Order of two Bloch levels at k = (0, 0, 1) in a face-centred orthorhombic lattice with space group Fmm2

A particle in the infinite continuum has H = −∇² + V, with

V = 4 C₁ − 1.5 C₂
C₁ = cos x cos y cos z
C₂ = cos 2y sin 2z

The coordinates are the phases bᵢ·r of the conventional cell's reciprocal basis, so ∇² = ∂x² + 0.75∂y² + 1.25∂z², with energies in units of ħ²b₁²/2m. Reciprocal vectors G = (h, j, l) have integer entries that are all even or all odd, and |G|² = h² + 0.75j² + 1.25l².

At Bloch vector k = (0, 0, 1), sector A is even under (x, y, z) → (−x, y, z), and odd under (x, −y, z). Sector B is even under (−x, −y, z), and odd under (x, −y, z). Bound their lowest levels, E_A and E_B, and Δ = E_B − E_A.

Bounds are rounded outwards (lower ones down, upper ones up). Percentages, and bounds on Δ for this V, come from the printed numbers.

Term by term V ≥ −(4×1 + 1.5×1) = −5.5, and subdividing the cell proves V ≥ v = −4.78.

Sector A has symmetrized waves of kinetic energy 1.75, 4.25, 4.25, …, of which ten are needed.

function | kinetic energy t | mean square
f₁ = cos x sin y | 1.75 | 1/4
f₂ = sin 2y cos z | 4.25 | 1/4
f₃ = cos x sin y sin 2z | 6.75 | 1/8
f₄ = cos x sin y cos 2z | 6.75 | 1/8
f₅ = cos x sin 3y | 7.75 | 1/4
f₆ = cos 2x sin 2y cos z | 8.25 | 1/8
f₇ = cos x sin 3y sin 2z | 12.75 | 1/8
f₈ = cos x sin 3y cos 2z | 12.75 | 1/8
f₉ = sin 4y sin z | 13.25 | 1/4
f₁₀ = sin 4y sin 3z | 23.25 | 1/4

C₁f₁ = (1/4) f₂ + (1/4) f₆
C₂f₁ = −(1/2) f₃ + (1/2) f₇
Vf₁ = f₂ + 0.75 f₃ + f₆ − 0.75 f₇
C₁f₂ = (1/4) f₁ + (1/4) f₄ + (1/4) f₅ + (1/4) f₈
C₂f₂ = (1/4) f₉ + (1/4) f₁₀
Vf₂ = f₁ + f₄ + f₅ + f₈ − 0.375 f₉ − 0.375 f₁₀

So f₁ has energy θ = 1.75, and squared couplings (after normalization) w₂ = 1² = 1, w₃ = 0.75²/2 = 0.28125, w₆ = 1²/2 = 0.5 and w₇ = 0.75²/2 = 0.28125. Orthogonal to f₁ and f₂, H ≥ t + v ≥ 4.25 − 4.78 = −0.53. So E = −0.54 is a lower bound if the Schur complement of H − E on f₁ and f₂ is nonnegative. Each other function lowers that by at most the product of its couplings over t + v − E, which leaves 1/4 × [[a, b], [b, c]], with
a = 2.29 − 0.28125/2.51 − 0.5/4.01 − 0.28125/8.51 ≥ 2.02
c = 4.79 − 0.5/2.51 − 1/3.51 − 0.5/8.51 − 0.140625/9.01 − 0.140625/19.01 ≥ 4.224
b = 1
As a > 0 and ac ≥ b², E_A ≥ −0.54. From above, f₁ + u f₂ has energy (1.75 + 2 u + 4.25 u²)/(1 + u²), and u = −0.35 gives E_A ≤ 1.40.

Sector B starts at t = 1.75, 6.75, 6.75, …, of which 13 are needed.

function | t | mean square
g₁ = sin x sin y | 1.75 | 1/4
g₂ = sin x sin y cos 2z | 6.75 | 1/8
g₃ = sin x sin y sin 2z | 6.75 | 1/8
g₄ = sin x sin 3y | 7.75 | 1/4
g₅ = sin 2x sin 2y cos z | 8.25 | 1/8
g₆ = sin 3x sin y | 9.75 | 1/4
g₇ = sin x sin 3y cos 2z | 12.75 | 1/8
g₈ = sin x sin 3y sin 2z | 12.75 | 1/8
g₉ = sin 3x sin y cos 2z | 14.75 | 1/8
g₁₀ = sin 3x sin 3y | 15.75 | 1/4
g₁₁ = sin 2x sin 4y sin z | 17.25 | 1/8
g₁₂ = sin 3x sin 3y cos 2z | 20.75 | 1/8
g₁₃ = sin 2x sin 4y sin 3z | 27.25 | 1/8

C₁g₁ = (1/4) g₅
C₂g₁ = −(1/2) g₃ + (1/2) g₈
Vg₁ = 0.75 g₃ + g₅ − 0.75 g₈
C₁g₅ = (1/8) g₁ + (1/8) g₂ + (1/8) g₄ + (1/8) g₆ + (1/8) g₇ + (1/8) g₉ + (1/8) g₁₀ + (1/8) g₁₂
C₂g₅ = (1/4) g₁₁ + (1/4) g₁₃
Vg₅ = 0.5 g₁ + 0.5 g₂ + 0.5 g₄ + 0.5 g₆ + 0.5 g₇ + 0.5 g₉ + 0.5 g₁₀ − 0.375 g₁₁ + 0.5 g₁₂ − 0.375 g₁₃

Here θ = 1.75, and w₃ = 0.75²/2 = 0.28125, w₅ = 1²/2 = 0.5 and w₈ = 0.75²/2 = 0.28125. Keeping g₁ and g₅, with E = 1.24 below 6.75 − 4.78:
a = 0.51 − 0.28125/0.73 − 0.28125/6.73 ≥ 0.0829
c = 3.505 − 0.125/0.73 − 0.25/1.73 − 0.25/3.73 − 0.125/6.73 − 0.125/8.73 − 0.25/9.73 − 0.0703125/11.23 − 0.125/14.73 − 0.0703125/21.23 ≥ 3.0455
b = 0.5
As a > 0 and ac ≥ b², E_B ≥ 1.24. From above, g₁ + u g₅ has energy (1.75 + u + 4.125 u²)/(1 + 0.5 u²), and u = −0.15 gives E_B ≤ 1.674.

So far −0.16 ≤ Δ ≤ 2.214, which leaves the order open. Now let P project on a sector's n functions of least kinetic energy, listed above or not. Ritz's upper bound ignores the rest. Schur's lower bound keeps the couplings to them, but lowers V to −4.78 among them. Aronszajn's lowers W = V + 4.78 ≥ 0 to WP(PWP)⁻¹PW, and also bounds the second level, which Temple's inequality needs.

sector | n | Ritz (upper) | Schur | Aronszajn | Temple | (upper − best lower)/splitting | time
A | 1 | 1.75 | −0.94 | −0.74 | no bound | 669% | 4 ms
A | 3 | 1.40 | 0.83 | 0.90 | −1.25 | 134% | 4 ms
A | 8 | 1.254 | 1.198 | 1.201 | 1.108 | 14% | 6 ms
A | 18 | 1.2224 | 1.2192 | 1.2193 | 1.2042 | 0.83% | 6 ms
A | 41 | 1.219929 | 1.219906 | 1.219906 | 1.219666 | 0.0062% | 9 ms
A | 91 | 1.21990942 | 1.21990915 | 1.21990916 | 1.21990436 | 7.0×10⁻⁵% | 19 ms
B | 1 | 1.75 | 1.15 | 1.19 | −3.08 | 151% | 3 ms
B | 3 | 1.70 | 1.40 | 1.42 | 1.07 | 75% | 3 ms
B | 7 | 1.619 | 1.573 | 1.574 | 1.554 | 12% | 3 ms
B | 16 | 1.59247 | 1.59171 | 1.59172 | 1.58971 | 0.20% | 4 ms
B | 37 | 1.591889 | 1.591876 | 1.591876 | 1.591804 | 0.0035% | 7 ms
B | 82 | 1.59187779 | 1.59187771 | 1.59187771 | 1.59187707 | 2.2×10⁻⁵% | 15 ms

Hence 0.37196829 ≤ Δ ≤ 0.37196863, and A is lower. Among all the levels at this k (uncertified), E_A is band 3 and E_B is band 5.

First-order perturbation theory gives Δ = 0, missing the splitting. Second order gives 1.75 − 1/2.5 − 0.28125/5 − 0.5/6.5 − 0.28125/11 ≈ 1.19126 for A, which is provably too low, by about 7.7% of |Δ|. For B it gives 1.75 − 0.28125/5 − 0.5/6.5 − 0.28125/11 ≈ 1.59126, which is provably too low, by about 0.17% of |Δ|.

With λV in place of V, the two unrounded second-order sums predict Δ ≈ 0.4 λ².

λ | predicted | certified Δ
−1 | 0.400 | [0.371, 0.372]
0.25 | 0.0250 | [0.0248, 0.0249]
0.5 | 0.100 | [0.0980, 0.0981]
1 | 0.400 | [0.371, 0.372]
2 | 1.60 | [1.27, 1.28]
4 | 6.40 | [3.59, 3.60]